Bosons with frustrated hopping on the hyperkagome lattice at filling 1

Each site of the infinite hyperkagome lattice (corner-sharing triangles in three dimensions) holds any number of bosons, n = b†b. A site has 4 neighbours.
H = Σ_⟨ij⟩ K_ij + Σ u_i, with K_ij = b_i†b_j + h.c. and u = 10n(n − 1).
Bound e, the lowest energy per site at mean density ⟨n⟩ = 1.

Bounds and percentage ranges are rounded outwards (lower ends down, upper ends up). Gaps and other percentages come from the printed numbers.

Anderson's bound writes H as a sum of overlapping cluster Hamiltonians h, each at least its lowest level. A chemical potential handles the density: replacing u by v = u − 1.2n shifts e by −1.2. Each h conserves N = Σ n, so small N can be diagonalized (levels at or near the minimum are rounded down, to certified floors). For the tail of large N, h is bounded by a sum of one-site floors, since ±K_ij ≤ n_i + n_j.
A bond has h = K₁₂ + ¼(v₁ + v₂). On |0, 2⟩, |1, 1⟩, |2, 0⟩ it is [4.4, √2, 0; √2, −0.6, √2; 0, √2, 4.4]. For N = 0…2 the lowest levels are 0, −1.3, −1.3016. For whole n the floor is 2.5n² − 3.8n ≥ 3n − 4.3 on each end, so h ≥ 3N − 8.6, which is at least 0.4 from N = 3 on. So e ≥ 1.2 + 2 × (−1.3016) ≥ −1.404.

For the star of bonds around a site, let h be 0.72u − 6.03n at the centre, plus the mean of 0.28u − 1.3n + 2K over its 4 neighbours. For N = 0…9 the lowest levels are 0, −6.2, −6.878, −7.409, −7.787, −7.9731, −7.459, −6.677, −5.651, −4.347. For whole n the floor is 7.2n² − 15.23n ≥ 2n − 10.03 on the centre and 0.7n² − 1.525n ≥ 2n − 4.275 on each of 4 tips, so h ≥ 2N − 27.13, which is at least −7.13 from N = 10 on. The stars add up to H with u replaced by u − 7.33n, so e ≥ 7.33 − 7.9731 ≥ −0.644.

Trial states bound e from above. The best Gutzwiller product of one-site states that was found has n = 1. On-site energy 0 and hopping 0 give e ≤ 0.000. Products of clusters of 2 sites, holding 1/4 of the bonds, give −0.099. Those of 3 sites, holding 1/2 of the bonds, give −0.170.

In the table, a cluster's bonds first have equal weights within a class, each with its share of its ends. Then each u, n and bond gets its own weight. The chemical potential is optimized for every entry. Sectors up to the listed N are certified one by one. A star's rim is the bonds among its tips. Gaps from the reweighted bounds to −0.170 are relative to T = 0.314, the size of the hopping energy in the cluster product.
clusters | sites | N ≤ | states in the largest sector | e ≥ (equal) | e ≥ (reweighted) | gap | seconds
bonds | 2 | 24 | 25 | −1.404 | −1.404 | 393% | 0.09
pairs of adjacent bonds | 3 | 6 | 28 | −1.044 | −0.969 | 254% | 0.1
triangles | 3 | 6 | 28 | −0.585 | −0.585 | 132% | 0.04
stars | 5 | 9 | 715 | −0.716 | −0.644 | 151% | 1
stars with their rims | 5 | 11 | 1365 | −0.492 | −0.405 | 75% | 3

Once averaged over the lattice's symmetries, a state has the same ⟨n⟩, ⟨u⟩ and ⟨K⟩ throughout each class, and reweighting exploits that. The optimum of the equally weighted stars with their rims has these uncertified averages:
part | averages | its best share of the class's u or K
α: 1 site of degree 4 | ⟨n⟩ = 1.00, ⟨u⟩ = 0.398 | 0.82
β: 4 sites of degree 2 | ⟨n⟩ = 1.00, ⟨u⟩ = 0.360 | 0.18
4 bonds α–β | ⟨K⟩ = −0.36 | 0.87
2 bonds β–β | ⟨K⟩ = −0.58 | 0.13
After reweighting, ⟨u⟩ = 0.365 on sites and ⟨K⟩ = −0.38 on bonds. Leaving the weights of n, of u or of the bonds unoptimized gives −0.456, −0.480 or −0.490. With all weights free, also making equivalent sites agree on every P(n) up to n = 4 adds nothing visible. At the reweighted optimum (−0.405) the 5-site cluster has N = 5, and P(n) ≈ 0.018, 0.964, 0.018, <0.001, … on a site of degree 4, against 0.007, 0.986, 0.007, <0.001, … in the cluster product. Thus −0.405 ≤ e ≤ −0.170, and the Gutzwiller bound is too high by 54% to 129% of T.

With the hopping scaled by s, using reweighted stars with their rims:
s | e ≥ | Gutzwiller e ≤ | its largest |⟨b⟩|
1/4 | −0.026 | 0.000 | 0
1/2 | −0.104 | 0.000 | 0
3/4 | −0.232 | 0.000 | 0
5/4 | −0.615 | 0.000 | 0
3/2 | −0.856 | 0.000 | 0
2 | −1.412 | −0.067 | 0.47
As e is concave in s, the true hopping energy at s = 1 is at least (−1.412 + 0.17)/1 = −1.242 and at most (−0.17 + 0.026)/0.75 = −0.192.